Beyond T2 with three-electron density matrices: ClPS, (6e, 5o)

The model geometry is Cs, with these bond lengths in Å: P–S 1.91; P–Cl 2.09. Angle: Cl–P–S 110°. H is the Coulomb Hamiltonian of 6 electrons in the 5 natural orbitals of a ¹A′ CASSCF/cc-pVDZ solution, with 21 inner orbitals (17 a′, 4 a″) kept full. This finite model is defined by its integrals in double precision, and its lower bounds say nothing about the continuum.

Orbitals (Cs labels; main atomic weights):
1 (a′): on P; P 3s 66%, P 3p 15%
2 (a′): σ(P–S); S 3p 55%, P 3p 41%
3 (a″): π(P–S); S 3p 61%, P 3p 36%
4 (a″): π*(P–S); P 3p 57%, S 3p 38%
5 (a′): σ*(P–S); P 3p 40%, S 3p 34%

The determinant Φ with occupations |22200⟩ lies at −1197.7930 hartree. E is H's lowest singlet eigenvalue, in millihartree (mEh) from there, and −E will be called the correlation energy. How much of the gap that the two-electron conditions leave do the four three-electron conditions close, and which of them matter?

Energy bounds are rounded outwards (lower ones down, upper ones up). The gaps and percentages that follow come from the printed numbers, and are rounded up where marked ≤.

⟨H⟩ is linear in the one- and two-electron density matrices (the moments), so its minimum under conditions that every state obeys is a lower bound, here certified in interval arithmetic. The minimizing moments are called the optimum. With annihilators a, occupations n = a†a and their total N, ⟨B†B⟩ ≥ 0 for any linear combination B of monomials aa (D), a†a† (Q) or a†a (G). For aaa (T1) or a†aa (T2), the three-electron terms cancel in ⟨B†B + BB†⟩ ≥ 0. The moments are spin-invariant, and obey the sum rules ⟨X(N − 6)⟩ = ⟨XS_z⟩ = 0 for X = 1 or a†a.

Full CI (28 ¹A′ functions) gives a state Ψ with the leading weights |22200⟩ 0.943, |22020⟩ 0.032, |21111⟩ 0.014, |20202⟩ 0.0045, |02220⟩ 0.0037, |02202⟩ 0.00071. Ψ proves E ≤ −49.9505 and is numerically exact, so a lower bound's gap to that is its own slack. With two-electron moments alone:
conditions | E ≥ | gap | gap over −E | seconds
DQG | −52.27 | 2.3195 | 4.6% | 0.04
DQG+T1 | −51.072 | 1.1215 | 2.2% | 0.07
DQG+T1+T2 | −50.0159 | 0.0654 | 0.13% | 0.2

T1 and T2 each ask only that a sum of two squares be positive. With three-electron moments as further unknowns, each square can be held positive alone: ⟨B†B⟩ ≥ 0 for B of type aaa (D3) and a†a†a† (Q3), which add up to T1, and a†aa (E3) and a†a†a (F3), which add up to T2. The sum rules, now also with X = a†a†aa, tie the 20 electron triples to the 15 pairs. The unknowns grow from 106 to 557, and the new conditions are matrices of these sizes, by spatial symmetry.
operators | a′ | a″
D3, Q3, spin 1/2 | 20 | 20
D3, Q3, spin 3/2 | 4 | 6
E3, F3, spin 1/2 | 63 | 62
E3, F3, spin 3/2 | 24 | 26

Each line below adds some of them to DQG+T1+T2. An eigenvalue is the least value of a condition's mean square over B with coefficients of norm 1, and the last column has those below −10⁻⁵ of the conditions left out, at the optimum found. That optimum is uncertified. Its three-electron moments do not enter ⟨H⟩ and need not be unique, so one violated inequality can sometimes be mended at no cost, even where the whole condition cannot.
added | E ≥ | gap over −E | share of the DQG+T1+T2 gap closed | seconds | eigenvalues
D3 and Q3 | −49.9957 | 0.090% | 31% | 0.5 | E3 −0.0012, F3 −0.0015
E3 | −49.9535 | 0.0060% | 95% | 0.8 | Q3 −0.00005, F3 −0.00007
F3 | −49.9506 | ≤ 0.00021% | 99.8% | 0.6 | –
E3 and F3 | −49.9506 | ≤ 0.00021% | 99.8% | 0.8 | –
all four | −49.9506 | ≤ 0.00021% | 99.8% | 0.7 | –

With D3 and Q3, the optimum violates F3, for example on orbitals 2 [σ(P–S)], 3 [π(P–S)], 4 [π*(P–S)] and 5 [σ*(P–S)]. Take B₁ = a†₄↑a†₅↓a₂↓, B₂ = a†₄↑a†₅↑a₂↑, B₃ = n₃↓a†₃↑ and B₄ = a†₃↓a†₄↑a₄↓.
rounded mean of | Ψ | optimum
B₁†B₁ = n₂↓(1−n₄↑)(1−n₅↓) = n₂↓ − n₂↓n₄↑ − n₂↓n₅↓ + n₂↓n₄↑n₅↓ | 0.94783 | 0.94762
B₂†B₂ = n₂↑(1−n₄↑)(1−n₅↑) | 0.94566 | 0.94545
B₃†B₃ = (1−n₃↑)n₃↓ | 0.00723 | 0.00712
B₄†B₄ = (1−n₃↓)(1−n₄↑)n₄↓ | 0.00669 | 0.00655
B₁†B₂ = −(1−n₄↑)a†₂↓a†₅↑a₅↓a₂↑ | 0.00312 | 0.00296
B₁†B₃ = n₃↓a†₂↓a†₃↑a₅↓a₄↑ | −0.06346 | −0.06390
B₁†B₄ = (1−n₄↑)a†₂↓a†₃↓a₅↓a₄↓ | −0.04632 | −0.04667
B₂†B₃ = n₃↓a†₂↑a†₃↑a₅↑a₄↑ | −0.04632 | −0.04656
B₂†B₄ = (1−n₄↑)a†₂↑a†₃↓a₅↑a₄↓ | −0.06346 | −0.06390
B₃†B₄ = a†₃↓a₃↓a₃↑a†₃↓a†₄↑a₄↓ = −a†₃↓a†₄↑a₄↓a₃↑ | 0.00615 | 0.00600
For B = B₁ + B₂ + 5B₃ + 12B₄, the last column gives ⟨B†B⟩ = 0.94762 + 0.94545 + 25×0.00712 + 144×0.00655 + 2×0.00296 − 10×0.06390 − 24×0.04667 − 10×0.04656 − 24×0.06390 + 120×0.00600 = −0.01809, against 0.04932 in Ψ. T2 lets this pass, because the optimum's ⟨BB†⟩ is about 26, which makes up for it. Imposing this 4×4 block alone gives E ≥ −49.9931, closing 5.8% of the gap of that rung.

The optima can be compared with Ψ. In this selection, n with no arrow counts both spins, and S is an orbital's spin.
rounded mean of | Ψ | all four | DQG+T1+T2 | DQG
n₁ | 1.990 | 1.990 | 1.990 | 1.988
n₂ | 1.976 | 1.976 | 1.975 | 1.972
n₃ | 1.919 | 1.919 | 1.919 | 1.913
n₄ | 0.088 | 0.088 | 0.088 | 0.096
n₅ | 0.027 | 0.027 | 0.028 | 0.031
a†₄↑a†₄↓a₃↓a₃↑ | −0.175 | −0.175 | −0.175 | −0.183
a†₅↑a†₅↓a₂↓a₂↑ | −0.069 | −0.069 | −0.070 | −0.077
a†₄↑a†₄↓a₁↓a₁↑ | −0.059 | −0.059 | −0.059 | −0.062
S₂·S₅ | −0.010 | −0.010 | −0.009 | −0.009
S₃·S₄ | −0.009 | −0.009 | −0.009 | −0.007

So −49.9506 ≤ E ≤ −49.9505. The three-electron conditions close the gap to 0.0001 mEh, for 3.5 times the run time.